A particle in a decomino with two partitions

· A · · ·
B C D E ·
F G H I J

A to J are unit squares. Walls of zero thickness stand between B and C and between D and E. Bound the lowest eigenvalue λ of the continuum −∇² in the lettered region, with ψ = 0 on its walls. Which shared edges matter most to the lower bound?

Bounds are rounded outwards (lower ones down, upper ones up). Gaps, losses and percentages come from the printed bounds.

Enlarging the region lowers λ, so the enclosing 5×3 box gives λ ≥ π²(1/25 + 1/9) ≥ 1.491. Rounding it into a disc of the same area 10 also lowers it (Faber–Krahn), so λ ≥ 2.4048²π/10 ≥ 1.816. Along a wall-to-wall chord of length ℓ, the kinetic energy is at least π²/ℓ² per unit probability. Summed over the axis-parallel chords through a point, 1/ℓ² is 1/25 + 1/9 = 34/225 in G; 1/25 + 1/4 = 29/100 in F, H and I; 1/9 + 1/4 = 13/36 in C; 1/4 + 1/4 = 1/2 in D; 1/25 + 1 = 26/25 in J; 1/9 + 1 = 10/9 in A; and no less in B and E. So λ ≥ 34π²/225 ≥ 1.491.

The inscribed 2×2 rectangle CDGH gives λ ≤ π²/2 ≤ 4.935. A better trial state mixes the normalized ground states of three rectangles, each extended by zero: u₁ on CDGH (2×2, level 4.935), u₂ on FGHIJ (5×1, level 10.27) and u₃ on ACG (1×3, level 10.97). Where they overlap, (∫uᵢuⱼ, ∫∇uᵢ·∇uⱼ) is (0.442, 1.27) for u₁u₂; (0.486, 1.74) for u₁u₃; (0.163, 0.244) for u₂u₃. These are rounded to the safe side, and ψ = 10u₁ + 2u₂ + u₃ has ∫ψ² ≥ 133.052 and ∫|∇ψ|² ≤ 632.126, so λ ≤ 4.751.

Hersch's method gives each shared edge its own number p, and adds p∫ψ² over that edge to the energy on one side and −p∫ψ² on the other, which changes nothing in total. Each square then separates into intervals with these Robin coefficients at their ends (∞ at walls), and λ is at least the lowest square's level. The table gives each interval's two coefficients and its ground state, with rounded constants and coordinates measured within the square, and adds up the exact levels, each rounded down.

square | x ends: ground state | y ends: ground state | level ≥
A | (∞, ∞): sin(πx) | (−2.4, ∞): sinh(2.36(1−y)) | 9.86 − 5.56 = 4.30
B | (∞, ∞): sin(πx) | (−2.4, ∞): sinh(2.36(1−y)) | 9.86 − 5.56 = 4.30
C | (∞, 0.3): sin(1.74x) | (−0.3, 2.4): sin(0.891(1−y) + 0.36) | 3.03 + 0.79 = 3.82
D | (−0.3, ∞): sin(1.35(1−x)) | (−0.2, ∞): sin(1.43(1−y)) | 1.82 + 2.05 = 3.87
E | (∞, ∞): sin(πx) | (−2.4, ∞): sinh(2.36(1−y)) | 9.86 − 5.56 = 4.30
F | (∞, −1.5): sinh(1.29x) | (∞, 2.4): sin(2.36y) | −1.66 + 5.58 = 3.92
G | (1.5, −0.1): sin(0.914x + 0.55) | (∞, 0.3): sin(1.74y) | 0.83 + 3.03 = 3.86
H | (0.1, 1.3): cos(1.01x − 0.099) | (∞, 0.2): sin(1.69y) | 1.01 + 2.85 = 3.86
I | (−1.3, 2.4): sinh(1.23(1−x) + 0.57) | (∞, 2.4): sin(2.36y) | −1.52 + 5.58 = 4.06
J | (−2.4, ∞): sinh(2.36(1−x)) | (∞, ∞): sin(πy) | −5.56 + 9.86 = 4.30

Hence λ ≥ 3.82, set by C. Subdividing tightens this. Each row below uses the optimal p on its grid for the lower bound, and Rayleigh–Ritz with piecewise biquadratic functions for the upper one. Graded parts grow as 1:3:5:… from both ends.

parts per side | numbers p | functions | lower | upper | gap/upper | time
1 | 10 | 21 | 3.88 | 4.39 | 12% | 7 ms
2 equal | 60 | 121 | 4.00 | 4.30 | 7.0% | 20 ms
4 equal | 280 | 561 | 4.10 | 4.27 | 4.0% | 40 ms
8 equal | 1200 | 2401 | 4.171 | 4.251 | 1.9% | 0.1 s
8 graded | 1200 | 2401 | 4.205 | 4.241 | 0.85% | 0.1 s
16 graded | 4960 | 9921 | 4.226 | 4.238 | 0.28% | 0.5 s

The certificate's 3.82 closes 83% of the gap between Faber–Krahn's 1.816 and the upper bound 4.238.

The undivided squares give 3.881 with optimal p. Here one edge at a time is held at p = 0, a plain Neumann cut, and the others are re-optimized.

edge | size of its best p | λ ≥ | loss
A–C | 2.48 | 3.520 | 0.361
F–G | 1.53 | 3.600 | 0.281
H–I | 1.39 | 3.602 | 0.279
E–I | 2.48 | 3.634 | 0.247
B–F | 2.48 | 3.741 | 0.140
C–D | 0.26 | 3.819 | 0.062
D–H | 0.24 | 3.829 | 0.052
C–G | 0.24 | 3.833 | 0.048
I–J | 2.48 | 3.855 | 0.026
G–H | 0.02 | 3.881 | <0.001